The binding threshold of a well with an algebraic tail in two dimensions

(a) A particle in two dimensions has H = −∇² + V with V = gP and P = −1/(1 + r²)² + 4/(1 + r²)⁴ (ħ²/2m = 1). Enclose the coupling g* > 0 above which it has a negative level with angular momentum ℓ = 2.
(b) As in (a), with ℓ = 3.

Bounds are rounded outwards (lower ones down, upper ones up). Gaps and percentages come from the rounded numbers as printed.

(a) Writing ψ = r²e^(2iθ)f(r) makes f a radial function in 6 dimensions, with ∇²f = f″ + 5f′/r and weight r⁵. Put y = 1/(1 + r²) ∈ (0, 1], so that y′ = −2ry², r² = 1/y − 1 and P = 4y⁴ − y². For real W(r), integrating ‖f′ + Wf‖² by parts gives H = A†A + U, with A = d/dr + W and U = V + div W − W², where div W = W′ + 5W/r. As A†A ≥ 0, H ≥ inf U, and a number lies under U if the difference can be written with no negative term. If U ≥ 0 at some g, nothing binds there or at any smaller g.

At g = 27, W = 3ry has
  div W = 12y + 6y² and W² = 9y − 9y²
  U = 3y − 12y² + 108y⁴ = y(y − 1/4)²(38 + 108y) + 5y/8 + y²/4 + 16y³ ≥ 0
so g* ≥ 27.

At g = 45, W = r(4y − 8y²) has
  div W = 16y − 8y² − 32y³ and W² = 16y − 80y² + 128y³ − 64y⁴
  U = 27y² − 160y³ + 244y⁴ = 244y²(y − 20/61)² + 47y²/61 ≥ 0
so g* ≥ 45.

At g = 53, W = r(4y − 5y² − 11y³) has
  div W = 16y − 2y² − 20y³ − 66y⁴ and W² = 16y − 56y² − 23y³ + 173y⁴ + 11y⁵ − 121y⁶
  U = y² + 3y³ − 27y⁴ − 11y⁵ + 121y⁶ = y³(y − 1/3)²(209/3 + 121y) + 6y²(y − 32/81)² + 139y²/2187 ≥ 0
so g* ≥ 53.

Take f = (1 − 4y/3)φ with φ = y². Averaging over the normalized φ², ⟨yⁿ⁺¹⟩/⟨yⁿ⟩ = (n + 1)/(n + 4), so ⟨y⟩ = 1/4, ⟨y²⟩ = 1/10, ⟨y³⟩ = 1/20, ⟨y⁴⟩ = 1/35, ⟨y⁵⟩ = 1/56 and ⟨y⁶⟩ = 1/84. Then
  kinetic = ⟨16y − 80y² + 128y³ − 64y⁴⟩ = 4 − 8 + 32/5 − 64/35 = 4/7
  potential/g = ⟨−y² + 8y³/3 + 20y⁴/9 − 32y⁵/3 + 64y⁶/9⟩ = −1/10 + 2/15 + 4/63 − 4/21 + 16/189 = −17/1890
so it binds once g > (4/7)/(17/1890) = 1080/17, and g* ≤ 1080/17 < 63.6.

So 53.0 ≤ g* ≤ 63.6, a gap of 20% of g* itself. Numerically (uncertified) g* ≈ 54.12. On the same scale the lower bounds 27.0, 45.0 and 53.0 miss it by 50%, 17% and 2.1%, and the upper by 18%.

(b) Writing ψ = r³e^(3iθ)f(r) makes f a radial function in 8 dimensions, with ∇²f = f″ + 7f′/r and weight r⁷. For real W(r), integrating ‖f′ + Wf‖² by parts gives H = A†A + U, with A = d/dr + W and U = V + div W − W², where div W = W′ + 7W/r.

At g = 70, W = 4ry has
  div W = 24y + 8y² and W² = 16y − 16y²
  U = 8y − 46y² + 280y⁴ = 280y²(y − 1/4)² + 140y(y − 127/560)² + 1791y/2240 ≥ 0
so g* ≥ 70.

At g = 84, W = r(6y − 10y²) has
  div W = 36y − 28y² − 40y³ and W² = 36y − 156y² + 220y³ − 100y⁴
  U = 44y² − 260y³ + 436y⁴ = 436y²(y − 65/218)² + 571y²/109 ≥ 0
so g* ≥ 84.

At g = 98, W = r(6y − 13y²/2 − 33y³/2) has
  div W = 36y − 14y² − 59y³ − 99y⁴ and W² = 36y − 114y² − 311y³/4 + 1481y⁴/4 + 231y⁵/4 − 1089y⁶/4
  U = 2y² + 75y³/4 − 309y⁴/4 − 231y⁵/4 + 1089y⁶/4 = y³(y − 2/5)²(3201/20 + 1089y/4) + (723/100)y²(y − 1/2)² + 77y²/400 + 93y³/250 ≥ 0
so g* ≥ 98.

Take f = (1 − 3y/2)φ with φ = y^(5/2). Averaging over the normalized φ², ⟨yⁿ⁺¹⟩/⟨yⁿ⟩ = (n + 1)/(n + 5), so ⟨y⟩ = 1/5, ⟨y²⟩ = 1/15, ⟨y³⟩ = 1/35, ⟨y⁴⟩ = 1/70, ⟨y⁵⟩ = 1/126 and ⟨y⁶⟩ = 1/210. Then
  kinetic = ⟨25y − 130y² + 861y³/4 − 441y⁴/4⟩ = 5 − 26/3 + 123/20 − 63/40 = 109/120
  potential/g = ⟨−y² + 3y³ + 7y⁴/4 − 12y⁵ + 9y⁶⟩ = −1/15 + 3/35 + 1/40 − 2/21 + 3/70 = −1/120
so it binds once g > (109/120)/(1/120) = 109, and g* ≤ 109.

So 98.0 ≤ g* ≤ 109.0, a gap of 11% of g* itself. Numerically (uncertified) g* ≈ 100.94. On the same scale the lower bounds 70.0, 84.0 and 98.0 miss it by 31%, 17% and 2.9%, and the upper by 8.0%.